Anharmonic zero-point energy of dichlorofluoroborane

In dimensionless normal coordinates q ∈ ℝ⁶, without rotational and Coriolis terms, model dichlorofluoroborane (SMILES FB(Cl)Cl) by H = Σωᵢ(pᵢ² + qᵢ²)/2 + V₃ + V₄ + 0.1Σqᵢ⁶, with pᵢ = −i∂ᵢ. In cm⁻¹, ω₁ = 1311 (B–F stretch), ω₂ = 971 (B–Cl stretch), ω₃ = 554 (B–Cl stretch), ω₄ = 520 (bend), ω₅ = 362 (bend) and ω₆ = 265 (bend), and

V₃ = −79q₁³ − 43q₁²q₃ + 78q₁q₂² + 27q₁q₂q₅ + 23q₁q₃q₆ + 39q₁q₄² + 19q₁q₅² − 82q₂²q₃ + 36q₂q₃q₅ − 13q₃³ − 10q₃²q₆ + 21q₃q₄² − 8.6q₃q₅² + 6.9q₅²q₆,
V₄ = 6.8q₁⁴ − 3q₁²q₂² − 12q₁²q₂q₅ + 0.57q₁²q₃² − 15q₁²q₄² − 7.3q₁²q₅² + 2.3q₂⁴ + 7q₂²q₃² − 4.1q₂²q₄² + 1.7(q₂²q₅² + q₄²q₅²) − 2.5q₂²q₆² + 0.18q₃⁴ − 2.6q₃²q₄² − 0.5q₃²q₆² + 1.1q₄⁴ + 0.55q₄²q₆² + 0.4q₅⁴ + 0.17q₅²q₆² + 0.049q₆⁴.

These are the leading terms, rounded, of a fit to B3LYP/def2-TZVPP gradients, and the sextic wall is added by hand. Bound the lowest eigenvalue E. All claims are about this model, not about experiment.

Bounds, including any figure marked "at least", are rounded outwards (lower ones down, upper ones up), and the threshold for t is rounded up. Widths and percentages come from the printed numbers.

The wall is needed. Without it, the potential along q = t(1, 0, 0, 0, 1, 0) is 836.5t² − 60t³ − 0.1t⁴, negative beyond t = 13.7, so a wave packet moved out there has arbitrarily low energy.

The harmonic ground state has energy 1991.5, plus ¾(6.8 + 2.3 + 0.18 + 1.1 + 0.4 + 0.049) + ¼(−3 + 0.57 − 15 − 7.3 + 7 − 4.1 + 3.4 − 2.5 − 2.6 − 0.5 + 0.55 + 0.17) = 2.29425 from V₄ and 1.125 from the wall. So E ≤ 1994.91925. At second order, V₃'s mean slopes lower this by 50.5²/2622 + 75.8²/1108 + 1.55²/530 = 6.163, and its three-quantum states by 3.024 (1.190 from q₁³). The result, 1985.732, is no bound.

For polynomials Wᵢ(q), ‖(∂ᵢ + Wᵢ)ψ‖² ≥ 0 says that pᵢ² ≥ ∂ᵢWᵢ − Wᵢ². So E ≥ L if the potential plus Σωᵢ(∂ᵢWᵢ − Wᵢ²)/2 − L is a sum of squares. A semidefinite program finds W and Gram matrices of sizes 36, 26, 14 and 8, which are then made exact and checked. The slack is the distance from L to the best upper bound, 1985.788, relative to the 9.13 by which the harmonic state lies above that.

terms in Wᵢ | coefficients | L | slack | time
linear | 17 | 1279.9 | 7730% | 700 ms
linear, and qᵢ², qᵢ³ | 26 | 1810.4 | 1920% | 600 ms
any quadratic (without qᵢ³) | 62 | 1741.3 | 2680% | 700 ms
cubic in qᵢ and one other mode | 102 | 1962.8 | 252% | 700 ms
any cubic | 174 | 1984.98 | 8.8% | 1.7 s

Ritz's method gives E ≤ 1988.80 with up to 2 quanta (28 states), 1985.801 with up to 4 quanta (210 states) and 1985.788 with up to 6 quanta (924 states). Up to 10 quanta change none of these digits.

The last certificate's largest terms are

W₁ ≈ 0.996q₁ − 0.06q₁² − 0.033 − 0.025q₁q₃
W₂ ≈ q₂ − 0.064q₂q₃ + 0.05q₁q₂ + 0.02q₃q₅
W₃ ≈ 0.999q₃ − 0.102 − 0.034q₂² − 0.023q₃²
W₄ ≈ q₄ + 0.033q₁q₄ + 0.025q₃q₄ − 0.015q₁²q₄
W₅ ≈ 1.001q₅ + 0.018q₁q₅ + 0.018q₂q₃ + 0.013q₅q₆
W₆ ≈ 1.001q₆ + 0.014q₁q₃ − 0.009q₃² − 0.009q₂²q₆

To first order, −79q₁³ calls for 3·(−79)/3933 = −0.060 as the coefficient of q₁² in W₁; the optimum has −0.060. The dual program is a relaxation: it minimizes the energy over moments of q that obey just these inequalities. The next table gives the fall in L when one Wᵢ alone is kept linear, and uncertified moments for linear W / cubic W / the best Ritz state.

mode | loss | ⟨q⟩ | ⟨q²⟩ | ⟨q⁴⟩
1 (1311) | 120 | −0.060 / 0.039 / 0.039 | 0.897 / 0.509 / 0.508 | 32.85 / 0.74 / 0.78
2 (971) | 35 | 0 | 0.974 / 0.504 / 0.504 | 37.65 / 0.75 / 0.76
3 (554) | 14 | 0.092 / 0.138 / 0.137 | 0.725 / 0.524 / 0.523 | 13.77 / 0.81 / 0.83
4 (520) | 0.55 | 0 | 0.758 / 0.503 / 0.502 | 36.98 / 0.77 / 0.75
5 (362) | 0.28 | 0 | 0.950 / 0.502 / 0.501 | 26.34 / 0.76 / 0.75
6 (265) | 0.16 | 0.026 / 0.006 / 0.006 | 0.544 / 0.501 / 0.500 | 7.72 / 0.75 / 0.75

Of the first row's slack, the second row (one-mode terms) removes 75%, and the fourth (those and pairs of modes) 97%. For this model of dichlorofluoroborane, 1984.98 ≤ E ≤ 1985.788, a width of 0.041% of E. The harmonic value 1991.5 is too high by at least 5.7, and the second-order one is not excluded. With the wall raised from 0.1, the same methods give [1986.5, 1988.2] (width 1.7) at 0.3 and [1991.3, 1995.9] (width 4.6) at 1.

Gaps and ratios use the printed bounds unless stated. Intermediate decimals and uncertified values are each rounded from full precision. The final lower bound is the row 'any cubic', and needs its whole certificate, not just the terms printed.